An interlayer exciton

The carriers' planes are d = 0.5 apart, so v = 1/√(r² + 0.25). In excitonic units the relative motion in the continuum plane has H = −½∇² + V, with V = −v. Enclose E, the third level with angular momentum m = 1.

Bounds are rounded outwards (lower ones down, upper ones up), and coefficients so as to lower each tangent and raise the parabola. Gaps and percentages come from the printed numbers.

On radial functions, with measure r dr, H = −½(d²/dr² + (1/r)d/dr) + 0.5/r² + V. Near 0, v ≈ 2 − 4r², and far out v ≈ 1/r − 0.125/r³. Since V ≥ −1/r, the Coulomb level with two nodes, n = 7/2, gives E ≥ −1²/(2·3.5²) = −2/49. V is convex in 1/r, so it lies above its tangent at r = 12, −0.00015 − 0.9975/r. Hence E ≥ −0.00015 − 0.9975²/(2·3.5²) ≥ −0.04077. V is concave in r², so it lies below the parabola −0.04053 + 0.000009869r² that touches at r = 37. Its frequency is ω = √0.000019738, so E ≤ −0.04053 + 6ω ≤ −0.01387.

Some values, each from the unrounded v:
r | r·v | V | tangent | parabola
0.6 | 0.768 | −1.28 | −1.66 | −0.0405
2 | 0.970 | −0.485 | −0.499 | −0.0405
5 | 0.995 | −0.199 | −0.200 | −0.0403
9 | 0.998 | −0.111 | −0.111 | −0.0397
10 | 0.999 | −0.0999 | −0.0999 | −0.0395
20 | 1.00 | −0.0500 | −0.0500 | −0.0366
30 | 1.00 | −0.0333 | −0.0334 | −0.0316
50 | 1.00 | −0.0200 | −0.0201 | −0.0159
90 | 1.00 | −0.0111 | −0.0112 | 0.0394

Temple's E ≥ ⟨H⟩ − variance/(ρ − ⟨H⟩) needs a floor ρ under all but three levels of m = 1. The tangent at r = 20, with n = 9/2, gives −0.00004 − 0.9991²/(2·4.5²) ≥ −0.02469. That is used as ρ.

Lehmann's and Ritz's bounds from r (1 + αr)exp(−αr), with a geometric sequence of α chosen afresh in each row. The moments (uncertified) are Ritz's, and the variance is that of the mixture with the highest Temple bound. Gaps are relative to the binding at the best upper bound.
functions | first α | ratio | ⟨r⟩ | ⟨v⟩ | variance | lower | upper | gap/binding | seconds, given the α
3 | 0.17 | 2 | 21.1 | 0.0670 | 8.9e-5 | −0.0452 | −0.0384 | 0.17 | 0.01
4 | 0.2 | 1.2 | 20.0 | 0.0631 | 6.6e-5 | −0.0414 | −0.0370 | 0.11 | 0.01
5 | 0.08 | 2 | 21.0 | 0.0670 | 2.1e-5 | −0.0396 | −0.0385 | 0.028 | 0.01
7 | 0.2 | 1.5 | 19.4 | 0.0747 | 5.4e-6 | −0.03919 | −0.03897 | 0.0056 | 0.02
10 | 0.1 | 1.5 | 18.8 | 0.0761 | 5.2e-7 | −0.0391330 | −0.0391230 | 2.6e-4 | 0.02
14 | 0.2 | 1.3 | 18.8 | 0.0760 | 3.3e-8 | −0.03912504 | −0.03912452 | 1.3e-5 | 0.03
19 | 0.2 | 1.2 | 18.8 | 0.0760 | 8.6e-11 | −0.0391246764 | −0.0391246703 | 1.6e-7 | 0.04

So −0.0391246764 ≤ E ≤ −0.0391246703. Half of the variance comes from r < 1.9 with three functions, and from r < 0.61 with 19. Relative to the binding energy, the earlier lower bounds fall short of the best upper one by 4.3% (Coulomb) and 4.2% (tangent).

Some low levels:
m, level | tangent | parabola | lower | upper
0, 1 | −0.935 | −0.421 | −0.655479 | −0.655476
1, 1 | −0.2127 | −0.123 | −0.200438 | −0.200437
0, 2 | −0.2127 | −0.0553 | −0.145876 | −0.145875
2, 1 | −0.0796 | −0.0553 | −0.079011 | −0.079010
1, 2 | −0.0796 | −0.0311 | −0.075356 | −0.075355
0, 3 | −0.0796 | −0.01998 | −0.061692 | −0.061691
So 2p lies at least 0.0545 below 2s, with which 1/r makes it degenerate. The first two s levels' upper bounds give binding energies in the ratio 4.5, against 9 for 1/r.